Vibrational levels v = 0 to 5 of ⁷⁸Se⁸⁰Se

The ³Σ⁻ state of ⁷⁸Se⁸⁰Se, not rotating and with electron spin ignored, is modelled in cm⁻¹ on the whole line by

H = −0.9614 d²/dx² + V, V = 39210y² + 100y³ + 1500y⁴ − 800y⁵, y = 1 − e⁻ˣ < 1.

Here x = 1.5(r − 2.189) for a bond length r in Å, and the reduced mass 39.452 u gives the kinetic coefficient K = 0.9614. V was fitted to CCSD(T)/def2-TZVPP energies from 1.99 to 2.47 Å (rms error 0.9 cm⁻¹ about its unrounded minimum) and made to keep a single well outside that range; the rounded numbers define H.

Enclose the eigenvalues E₀ < … < E₅. Could a single Morse curve have these 6 levels? All claims are about this model, not about experiment.

Bounds, including derived ones and any figure marked "at least", are rounded outwards (lower ones down, upper ones up). Unless stated otherwise, widths and differences come from the printed numbers.

A lower bound on E₅ from a trial function needs one on E₆ first. The Morse curve M = 39300y² − 2 lies under V, since V − M ≈ 2 − 90y² + 100y³ + 1500y⁴ − 800y⁵ is never negative for y ≤ 1 (Sturm's theorem). Its levels, 388.7571(v + ½) − 0.9614(v + ½)² − 2, are lower bounds by the min–max principle: E₀ ≥ 192.1, E₁ ≥ 578.9, E₂ ≥ 963.8, E₃ ≥ 1346.8, E₄ ≥ 1727.9, E₅ ≥ 2107.0 and E₆ ≥ 2484.3.

As trial functions take φ_v = exp(−(201.655 − v)x − 202.15e⁻ˣ) L_v^(403.31 − 2v)(404.3e⁻ˣ), with L a Laguerre polynomial. They are the eigenfunctions of a Morse curve close to 39287(y + 2.47×10⁻⁵)², and their mean energies ε and variances σ² are rational. Kato's inequalities, ε − σ²/(β − ε) ≤ E_v ≤ ε + σ²/(ε − α) for E_(v−1) ≤ α < ε < β ≤ E_(v+1), pass each level's best bound so far to its neighbour. Going down, the first step is 2108.368010 − 0.3773/(2484.3 − 2108.368010) for E₅. Going up from E₀ ≤ 193.94377, the first step is 580.449302 + 0.08064/386.505532 for E₁.

v | ε | σ² | lower | upper
0 | 193.943763 | 0.04425 | 193.94364 | 193.94377
1 | 580.449302 | 0.08064 | 580.44909 | 580.44952
2 | 965.146476 | 0.1203 | 965.14616 | 965.14679
3 | 1348.033295 | 0.1435 | 1348.03291 | 1348.03367
4 | 1729.107789 | 0.1947 | 1729.10727 | 1729.10830
5 | 2108.368010 | 0.3773 | 2108.36700 | 2108.36901

Lehmann's method uses all functions at once: if (H − λ)(H − 2484.3) is negative on a j-dimensional space, at least j levels lie between λ and 2484.3, and as at most 6 lie below that, E_(6−j) > λ. Take exp(−(196.655 + k)x − 202.15e⁻ˣ) for k = 0, …, N − 1, which span φ₀ to φ₅ at N = 6. With Ritz values from above, the widths, in parts per million of the fundamental (386.5 cm⁻¹), are as follows. The first row is the table above, and the others are taken before rounding. Only the first row's time includes optimizing the exponents.

functions | E₀ | E₁ | E₂ | E₃ | E₄ | E₅ | time
one each | 0.34 | 1.1 | 1.6 | 2.0 | 2.7 | 5.2 | 500 ms
N = 6 | <0.001 | 0.0032 | 0.036 | 0.18 | 0.50 | 2.4 | 9 ms
N = 10 | <0.001 | <0.001 | <0.001 | <0.001 | <0.001 | 0.010 | 9 ms
N = 14 | <0.001 | <0.001 | <0.001 | <0.001 | <0.001 | <0.001 | 10 ms

For v = 3, ε is provably below E_v (by 5.0×10⁻⁶), so the mean alone would have been a false upper bound. The best of these enclosures for ⁷⁸Se⁸⁰Se, rounded outwards, are:

v | E_v | E_v − 2E_(v−1) + E_(v−2)
0 | [193.94369, 193.94370] | –
1 | [580.44922, 580.44923] | –
2 | [965.14644, 965.14645] | [−1.80833, −1.80829]
3 | [1348.03330, 1348.03331] | [−1.81038, −1.81034]
4 | [1729.10774, 1729.10775] | [−1.81244, −1.81240]
5 | [2108.36773, 2108.36774] | [−1.81447, −1.81443]

A Morse spectrum has equal second differences, so these levels are not one. Extrapolating it from the lowest three gives 10E₂ − 15E₁ + 6E₀ for v = 5. That lies in [2108.38809, 2108.38840], and is too high by at least 0.020 cm⁻¹.

Gaps and ratios use the printed bounds unless stated. Intermediate decimals and uncertified values are each rounded from full precision.